Sturmian bounds for H₇⁶⁺ as a piece of the simple cubic lattice

Nuclei 1–7, each of charge 1, are fixed at (0,1,1), (1,0,0), (1,0,1), (1,1,1), (1,1,2), (1,2,2) and (2,1,1), in units of 2. An electron in ℝ³, at distances r₁, …, r₇ from them, has H = −½Δ − 1/r₁ − … − 1/r₇ in atomic units. We enclose its ground energy E.

Bounds are rounded outwards (lower ones down, upper ones up), and the ratios Mv/v up for E's lower bound and down for its upper one. Gaps and percentages of −E come from the printed bounds.

The point group C₂v makes the sites within {1,7}, {2,6} and {3,5} equivalent. The table gives the distances Rᵢⱼ, the potential of the other charges Zⱼ, and ⟨H⟩ (rounded up) in each nucleus's own 1s orbital. Distances, overlaps and matrices are shown rounded, but used unrounded.
site | to 1 | to 2 | to 3 | to 4 | to 5 | to 6 | to 7 | Σ Zⱼ/Rᵢⱼ | 1s energy
1 | 0 | 3.46 | 2.83 | 2 | 2.83 | 3.46 | 4 | 2.03 | −2.49
2 | 3.46 | 0 | 2 | 2.83 | 4.47 | 5.66 | 3.46 | 1.83 | −2.29
3 | 2.83 | 2 | 0 | 2 | 2.83 | 4.47 | 2.83 | 2.28 | −2.71
4 | 2 | 2.83 | 2 | 0 | 2 | 2.83 | 2 | 2.71 | −3.08
Site 4 gives E ≤ −3.08, and merging all 7 units of charge gives E ≥ −24.5.

In the inner product of −½Δ + k²/2, k/rᵢ = Σₙ Pᵢₙ/n, where Pᵢₙ projects on the n² Sturmians of shell n about site i (hydrogen orbitals, all with exponent k). So H ≥ −k²/2 exactly when K = Σ ZᵢPᵢₙ/n is at most k (Birman–Schwinger). Past shell N, replacing 1/n by 1/(N+1) raises K and gives a lower bound on E, while replacing it by 0 gives an upper bound. As Σₙ Pᵢₙ = 1, either leaves a finite matrix.

For N = 1, K ≤ 3.5 + ½Σ ZᵢPᵢ₁, and that sum's nonzero eigenvalues are those of Mᵢⱼ = S(Rᵢⱼ)Zⱼ, with the overlap S(R) = (1+kR)e^(−kR). For a positive v, the top one lies between the least and greatest (Mv)ᵢ/vᵢ (Collatz–Wielandt). At k = 4.1, S(2) = 0.0025 and the rest are under 0.0005. With v = 1 the greatest ratio is 1.011. So K ≤ 3.5 + 1.011/2 ≤ 4.1, and E ≥ −8.405.
For the upper bound, K ≥ Σ ZᵢPᵢ₁. At k = 1.53, S(2) = 0.190, S(2.83) = 0.070, S(3.46) = 0.031, S(4) = 0.016, S(4.47) = 0.0084 and S(5.66) = 0.0017. Here are M, with its columns summed over equivalent sites, and a v:
M | 1,7 | 2,6 | 3,5 | 4 | v | Mv/v
1 | 1.016 | 0.063 | 0.141 | 0.190 | 4 | 1.571
2 | 0.063 | 1.002 | 0.199 | 0.070 | 3 | 1.580
3 | 0.141 | 0.199 | 1.070 | 0.190 | 5 | 1.568
4 | 0.381 | 0.141 | 0.381 | 1 | 7 | 1.549
So K reaches 1.549 ≥ 1.53, and E ≤ −1.17045.

More shells, with k tuned, give these bounds in interval arithmetic. Only functions invariant under C₂v are needed, as the ground state is positive.
N | functions | tail 7/(N+1) | lower | upper | gap/(−E) | time
1 | 4 | 7/2 | −8.02 | −1.19 | 211% | 20 ms
2 | 15 | 7/3 | −4.61 | −1.82 | 86% | 20 ms
3 | 37 | 7/4 | −3.58 | −2.43 | 35% | 20 ms
4 | 73 | 7/5 | −3.34 | −2.87 | 14% | 30 ms
6 | 202 | 1 | −3.266 | −3.203 | 1.9% | 50 ms
8 | 430 | 7/9 | −3.255 | −3.233 | 0.68% | 0.2 s
12 | 1295 | 7/13 | −3.2491 | −3.2429 | 0.19% | 1.6 s
14 | 1988 | 7/15 | −3.2483 | −3.2443 | 0.12% | 3.5 s
From N = 8 to 14 the gap falls like N^−3.0. The upper bound passes site 4's −3.08 by N = 6. An uncertified Ritz calculation in 337 Gaussians gives −3.2468.

A cut only misprices the weight beyond it. Here, uncertified, are the N = 14 trial state's weights ⟨Pᵢₙ⟩ in percent, the Gaussians' ⟨1/rᵢ⟩ = −∂E/∂Zᵢ, and the same derivative of the N = 2 lower bound.
site | n=1 | 2 | 3 | 4 | 5 | 6 | 7 | n>7 | ⟨1/rᵢ⟩ | at N=2
1 | 3.8 | 12.3 | 29.1 | 34.7 | 15.4 | 1.9 | 0.7 | 2.1 | 0.490 | 1.12
2 | 0.8 | 3.7 | 13.1 | 26.9 | 29.5 | 16.5 | 4.9 | 4.6 | 0.360 | 1.02
3 | 8.9 | 19.3 | 31.5 | 28.0 | 9.0 | 0.9 | 0.7 | 1.7 | 0.586 | 1.27
4 | 42.7 | 36.5 | 15.4 | 3.4 | 1.2 | 0.3 | 0.1 | 0.4 | 1.03 | 1.78
So ⟨−½Δ⟩ ≈ −3.247 + 2×0.490 + 2×0.360 + 2×0.586 + 1.03 ≈ 0.66. Cutting only some sites from 8 shells to 2 drops the lower bound from −3.255 to −3.654 for {2,6} (12% of −E), −3.476 for {1,7} (6.8%), −3.420 for {3,5} (5.1%) and −3.268 for {4} (0.40%).

Taking one nucleus away, with the others fixed, releases its repulsion less the rise in E:
removed | N | new E | repulsion lost | net energy released
1 | 9 | [−2.811, −2.796] | [2.0344, 2.0345] | [1.582, 1.602]
2 | 9 | [−2.915, −2.903] | [1.8312, 1.8313] | [1.485, 1.502]
3 | 9 | [−2.759, −2.743] | [2.2842, 2.2843] | [1.778, 1.799]
4 | 12 | [−2.4628, −2.4559] | [2.7071, 2.7072] | [1.914, 1.926]
Losing nucleus 4 provably releases most among these.